The low levels of LiH₄⁶⁺ as a square pyramid

Nuclei 1–4 (charge 1) are at height z = 0, 1.05 from the z axis, at azimuths 0°, 90°, 180° and 270°; nucleus 5 (charge 3) is at (0,0,1.5). They are held fixed. An electron in ℝ³, at distances r₁, …, r₅ from them, has H = −½Δ − 1/r₁ − 1/r₂ − 1/r₃ − 1/r₄ − 3/r₅ in atomic units. Which levels lie below −2, and in what order?

Bounds are rounded outwards (lower ones down, upper ones up). Gaps come from the printed bounds, as does the estimate's percentage error, which is rounded down.

The point group C₄v makes the sites within {1–4} equivalent. Its 5 symmetry sectors are named here by a function that belongs to each, about the centroid, (s) being the invariant one and φ the azimuth; (x,y) is 2-fold. The second level of (s) is called 2(s). One s orbital on each of the 5 sites spans 2×(s), (x,y) and (x²−y²), and the 15 p orbitals span 3×(s), 4×(x,y), (xy), 2×(x²−y²) and (sin 4φ).

Charge 3 alone has shells at −9/2, −9/8 and −1/2, and the others add −2.18 at its site. First-order perturbation theory within each shell is uncertified, and its states needn't resemble the true ones. Matched to each sector's levels by rank, it puts 1(s) near −6.684, 2(s) near −3.831, 1(x,y) near −3.024, 3(s) near −2.531, 4(s) near −1.944, 2(x,y) near −1.877, 5(s) near −1.721, 1(x²−y²) near −1.708 and 1(xy) near −1.693.

By Birman–Schwinger, the levels below −(2)²/2 are as many as the eigenvalues above 2 of Σ ZᵢPᵢₙ/n, where Zᵢ is site i's charge and Pᵢₙ projects on its shell n of Sturmians (hydrogen orbitals with exponent 2) in the inner product of −½Δ + 2. Past shell N, replacing 1/n by 0 can only lower that count, and by 1/(N+1) only raise it. The larger count is finite once 7/(N+1) < 2, from N = 3 on. Interval arithmetic gives these numbers of levels in each sector, and of states in all:
N | (s) | (x,y) | (xy) | (x²−y²) | others | states | time
2 | ≥2 | ≥0 | ≥0 | ≥0 | ≥0 | ≥2 | 6 ms
3 | 2–7 | 1–5 | 0–1 | 0–2 | 0 | 4–20 | 20 ms
4 | 4–5 | 2 | 0–1 | 1 | 0 | 9–11 | 20 ms
6 | 5 | 2 | 1 | 1 | 0 | 11 | 40 ms
So exactly 11 states, not counting spin, lie below −2.

Moving the exponent from 2 until a count changes encloses each level E.
level | N=4 (0.1 s) | N=8 (0.3 s) | N=13 (2.9 s) | functions | last gap/(−E)
1(s) | [−7.39, −5.84] | [−6.84, −6.54] | [−6.751, −6.663] | 607 | 1%
2(s) | [−4.46, −4.07] | [−4.362, −4.306] | [−4.346, −4.329] | 607 | 0.4%
3(s) | [−2.98, −2.37] | [−2.736, −2.681] | [−2.713, −2.698] | 607 | 0.6%
4(s) | [−2.79, −2.15] | [−2.656, −2.572] | [−2.633, −2.606] | 607 | 1%
5(s) | [−2.27, −1.67] | [−2.152, −2.096] | [−2.135, −2.117] | 607 | 0.9%
1(x,y) | [−3.60, −3.35] | [−3.549, −3.531] | [−3.5439, −3.5402] | 1022 | 0.1%
2(x,y) | [−2.70, −2.06] | [−2.57, −2.54] | [−2.5618, −2.5555] | 1022 | 0.2%
1(xy) | [−2.24, −1.89] | [−2.2096, −2.2062] | [−2.20891, −2.20845] | 464 | 0.02%
1(x²−y²) | [−2.61, −2.02] | [−2.480, −2.456] | [−2.4725, −2.4659] | 555 | 0.3%
Of 25 pairs of levels in different sectors, these columns order 14, 25 and 25. N = 13 proves 1(s) < 2(s) < 1(x,y) < 3(s) < 4(s) < 2(x,y) < 1(x²−y²) < 1(xy) < 5(s).

The first excitation, to 2(s), costs between 2.31 and 2.43. The first-order estimate wrongly puts 5(s) below 1(x²−y²) and 5(s) below 1(xy). The estimate −1.708 for 1(x²−y²) is at least 30% too high.

With all lengths times 2, N = 13 gives 1(s) in [−5.72, −5.42], 2(s) in [−2.656, −2.634], 1(x,y) in [−2.322, −2.311], 3(s) in [−2.188, −2.142], 4(s) in [−2.060, −1.985], 2(x,y) in [−2.085, −2.064], 1(x²−y²) in [−1.965, −1.946], 1(xy) in [−1.63096, −1.63003] and 5(s) in [−1.667, −1.652]. So on the way 4(s) crosses 2(x,y) and 1(xy) crosses 5(s).